Rydberg blockade on a king's graph with vacancies (12 atoms), at detuning Δ = 0

12 atoms sit on a square grid of spacing 1 (dots are empty):
  1  2  3  .
  .  4  5  6
  .  7  8  .
  9 10 11 12
A radius of 1.6 blockades 25 pairs. No such pair may be doubly excited. In units of half the Rabi frequency, H = −Σ σˣᵢ − Δk on the allowed configurations, where k counts excited atoms and Δ = 0. Bound the lowest energy E₀.

Bounds, including those on Hψ/ψ, ⟨k⟩ and the cliques' levels, are rounded outwards (lower ones down, upper ones up). Widths come from the printed bounds.

Keeping the blockade only inside the cliques {1,2,4}, {3,5,6}, {7,9,10}, {8,11,12} enlarges the space, which can only lower the energy. Each clique is then a superatom whose drive grows as √size, with lowest level −√3 > −1.733, so E₀ ≥ −4×1.733 = −6.932.

Off-diagonal elements are ≤ 0, so E₀ ≥ min Hψ/ψ for any ψ > 0 (Barta). The N(k) configurations with k excitations leave at most F(k) atoms free to be excited. Take ψ = 0.58ᵏ. Then Hψ/ψ (last column) is lowest for an excited set that leaves the most free:
k | N | such a set | its free atoms | F | −k/0.58 − 0.58F ≥
0 | 1 | {} | {1…12} | 12 | −6.96
1 | 12 | {1} | {3,5…12} | 9 | −6.95
2 | 41 | {1,3} | {7…12} | 6 | −6.93
3 | 49 | {1,3,9} | {8,11,12} | 3 | −6.92
4 | 19 | {1,3,7,12} | {} | 0 | −6.9
So this ψ gives E₀ ≥ −6.96. From above, ψ = 0.55ᵏ weights the rows by N×0.3025ᵏ ≈ 1, 3.63, 3.75, 1.36, 0.159. The unrounded weights give ⟨k⟩ ≥ 1.600, so E₀ ≤ −(2/0.55)⟨k⟩ ≤ −5.81.

Now let ψ be any function of k. Barta gives E₀ ≥ −6.93 if every ratio r(k) = ψ(k+1)/ψ(k) has F(k)r(k) ≤ 6.93 − k/r(k−1). Rounding each down:
  r(0) = 6.93/12 → 0.5775
  r(1) = (6.93 − 1/0.5775)/9 → 0.5775
  r(2) = (6.93 − 2/0.5775)/6 → 0.5777
  r(3) = (6.93 − 3/0.5777)/3 → 0.5789
and finally 6.93 − 4/0.5789 ≈ 0.020 ≥ 0. This is a tridiagonal eigenproblem with squared off-diagonals (k+1)F(k) = 12, 18, 18, 12. Rayleigh's upper bound replaces F(k) by its mean (k+1)N(k+1)/N(k), giving 12, 2²×41/12 ≈ 13.7, 3²×49/41 ≈ 10.8, 4²×19/49 ≈ 6.20.

Or each excited atom brings its own factor:
atoms | neighbours | factor | true occupation ≈
1 | 1: {2,4} | 0.71 | 0.29
9 | 9: {7,10} | 0.71 | 0.27
12 | 12: {8,11} | 0.71 | 0.31
6 | 6: {3,5,8} | 0.71 | 0.25
2 | 2: {1,3,4,5} | 0.5 | 0.10
3 | 3: {2,4,5,6} | 0.5 | 0.12
10 | 10: {7,8,9,11} | 0.5 | 0.12
11 | 11: {7,8,10,12} | 0.5 | 0.11
4 | 4: {1,2,3,5,7,8} | 0.5 | 0.07
5 | 5: {2,3,4,6,7,8} | 0.5 | 0.07
7 | 7: {4,5,8,9,10,11} | 0.5 | 0.07
8 | 8: {4,5,6,7,10,11,12} | 0.5 | 0.03
Of the 122 configurations, none is worse than the first of these three:
  none excited, all free: −4×0.71 − 8×0.5 ≥ −6.840
  {10,12} excited, {1…6} free: −1/0.5 − 1/0.71 − 2×0.71 − 4×0.5 ≥ −6.829
  {9,11} excited, {1…6} free: −1/0.71 − 1/0.5 − 2×0.71 − 4×0.5 ≥ −6.829
So E₀ ≥ −6.840, against −6.96 with one factor.

Barta's and Rayleigh's bounds, each optimized separately, with parameters counted after symmetry and widths relative to the 6.0578 that driving provably gains:
  ψ(k), from the two tridiagonal eigenvalues (4 parameters): [−6.9283, −5.8477], 18%
  a factor per excited atom (12 parameters): [−6.8285, −6.0342], 13%
  × a function of k (15 parameters): [−6.4944, −6.0383], 7.5%
  × a factor per free atom (24 parameters): [−6.1405, −6.0566], 1.4%
  × pair factors at distance 2 in the blockade graph (45 parameters): [−6.1088, −6.0570], 0.86%
  eigenvector (all 122 configurations): [−6.0579, −6.0578]

Elsewhere ψ(k) gives [−2.59, −2.40] at Δ = −4, [−12.01, −10.61] at Δ = 2 and [−80.60, −80.30] at Δ = 20. For large Δ the ends approach −4Δ − 12/Δ and −4Δ − 6.20/Δ.